Certifying the spin gap of a seven-site cluster with 13 bonds in the Hubbard model

The seven sites have one orbital each, and the 13 bonds are 1–2–3–4–5–6, 1–3, 1–5, 1–6, 1–7, 2–5, 2–6, 2–7 and 3–7. The Hamiltonian is H = −t Σ hᵢⱼ + U Σ nᵢ↑nᵢ↓, where hᵢⱼ = Σσ (c†ᵢσ cⱼσ + h.c.) hops along a bond. Here t = −1 and U = 6, so energies are in units of |t|.

For four electrons in this finite lattice model, E(S) is the lowest energy with total spin S. Which spin lies lowest, and by how much?

Bounds are rounded outwards (lower ones down, upper ones up). Gaps and percentages come from the rounded numbers.

The one-electron levels are −2.2119, −1.4029, −1 (twice), 0.6503, 1 and 3.9644, so four free electrons close a shell below a gap of 0.4029.

S | multiplets | free electrons | E(S) ≤ (numerical eigenvector)
0 | 196 | −7.23 | −5.939
1 | 210 | −6.83 | −5.724
2 | 35 | −5.61 | −5.614

The trial states suggest Δ = E(1) − E(0) ≈ 0.215, but a positive lower bound on Δ needs a lower bound on E(1) above −5.939. We minimize ⟨H⟩ over moments for which ⟨A†B⟩ is a positive semidefinite matrix, and verify the dual solution in interval arithmetic. The sector enters as ⟨A†Z⟩ = 0 for Z = Σnᵢ − 4 and the total Sᶻ − S and S⁺, which annihilate a multiplet's top state. Operators that lead to an impossible sector are set to annihilate the state. Moments are averaged over the four permutations of the sites that preserve H. Rung 0 draws A and B from 1, cᵢσ, nᵢ, nᵢ↑nᵢ↓, cᵢ↑cᵢ↓ and the spins Sᵢ, and each later rung adds a family, all together with adjoints, spin-rotated images and i ↔ j.

rung | added | moments | seconds | E(0) ≥ | E(1) ≥ | Δ ≥ | Δ ≤
0 | – | 75 and 133 | 0.1 | −7.230 | −6.827 | −0.888 | 1.506
1 | nᵢ↓cᵢ↑ on the 7 sites | 102 and 187 | 0.1 | −6.528 | −6.386 | −0.447 | 0.804
2 | Sᶻᵢcⱼ↑ + S⁻ᵢcⱼ↓ on the 13 bonds | 252 and 516 | 0.4 | −6.130 | −6.046 | −0.107 | 0.406
3 | Sᶻᵢcₖ↑ + S⁻ᵢcₖ↓ on the 8 pairs i, k two bonds apart | 409 and 901 | 1.1 | −6.056 | −5.955 | −0.016 | 0.332
4 | nᵢcⱼ↑ on the 13 bonds | 657 and 1449 | 3.0 | −6.019 | −5.902 | 0.037 | 0.295
5 | Sᵢ×Sⱼ on the 13 bonds | 681 and 1497 | 5.0 | −6.019 | −5.902 | 0.037 | 0.295
6 | c†c and cc on all 21 pairs (the D, Q and G conditions) | 792 and 1905 | 8.6 | −5.982 | −5.733 | 0.206 | 0.258
7 | S⁺ᵢcⱼ↓ on the 13 bonds | 792 and 2341 | 39 | −5.980 | −5.732 | 0.207 | 0.256

Rung 4 is the first to prove Δ > 0, and the last bracket is 23% as wide as the expected gap. For the other spins, a certified diagonalization gives E(2) ≥ −5.615. So the ground state is a singlet, and these bounds put every other spin at least 0.207 higher. Here the sectors are small enough for verified Cholesky factorizations of H − E. With the numerical eigenvectors they give −5.9398 ≤ E(0) ≤ −5.9397 and −5.7247 ≤ E(1) ≤ −5.7246, so 0.2150 ≤ Δ ≤ 0.2152. The differences of each rung's two lower bounds, 0.142, 0.084, 0.101, 0.117, 0.117, 0.249 and 0.248 from rung 1 on, are only estimates. At rung 6, a rotation-invariant mixture with only ⟨S²⟩ ≥ 2 has 792 moments and gives E(1) ≥ −5.978, a loss of 0.245. Keeping Sᶻ = 1 but dropping the condition on S⁺ gives −5.737, a loss of 0.004.

Some uncertified moments at rung 7, beside the symmetry-averaged trial states', are:

moment | S = 0, optimum | S = 0, trial | S = 1, optimum | S = 1, trial
⟨Sᶻ₁⟩ | 0.000 | 0.000 | 0.162 | 0.352
⟨Sᶻ₃⟩ | 0.000 | 0.000 | 0.085 | 0.007
⟨Sᶻ₄⟩ | 0.000 | 0.000 | 0.028 | −0.041
⟨Sᶻ₆⟩ | 0.000 | 0.000 | 0.239 | 0.162
⟨h₁₂⟩ | 0.538 | 0.624 | 0.108 | −0.499
⟨h₁₃⟩ | −0.474 | −0.475 | −0.479 | −0.392
⟨h₁₆⟩ | −0.612 | −0.629 | −0.434 | −0.351
⟨h₃₄⟩ | −0.893 | −0.899 | −0.860 | −0.938
⟨h₃₇⟩ | −0.389 | −0.393 | −0.427 | −0.368
electrons per orbital at −2.2119 | 1.710 | 1.730 | 1.640 | 1.530
electrons per orbital at −1.4029 | 1.463 | 1.495 | 1.053 | 1.157
electrons per orbital at −1.0000 | 0.342 | 0.310 | 0.587 | 0.600
electrons per orbital at 0.6503 | 0.049 | 0.047 | 0.051 | 0.063

For other values of U the first rungs give these lower bounds on Δ.

U | E(0) ≤ | E(1) ≤ | difference | rung 1 | rung 2 | rung 3 | rung 4 | rung 5 | rung 6 | rung 7
−8 | −18.464 | −12.854 | 5.610 | 4.631 | 4.824 | 4.935 | 5.299 | 5.299 | 5.590 | 5.596
−2 | −9.006 | −7.901 | 1.105 | 0.735 | 0.845 | 0.899 | 1.043 | 1.043 | 1.104 | 1.104
1 | −6.765 | −6.479 | 0.286 | 0.185 | 0.249 | 0.265 | 0.277 | 0.277 | 0.285 | 0.285
2 | −6.470 | −6.226 | 0.244 | −0.026 | 0.135 | 0.178 | 0.208 | 0.208 | 0.243 | 0.243
4 | −6.128 | −5.905 | 0.223 | −0.295 | −0.014 | 0.063 | 0.109 | 0.110 | 0.220 | 0.220
8 | −5.820 | −5.630 | 0.190 | −0.543 | −0.171 | −0.072 | −0.016 | −0.016 | 0.187 | 0.187
16 | −5.600 | −5.475 | 0.125 | −0.719 | −0.302 | −0.190 | −0.127 | −0.127 | 0.123 | 0.123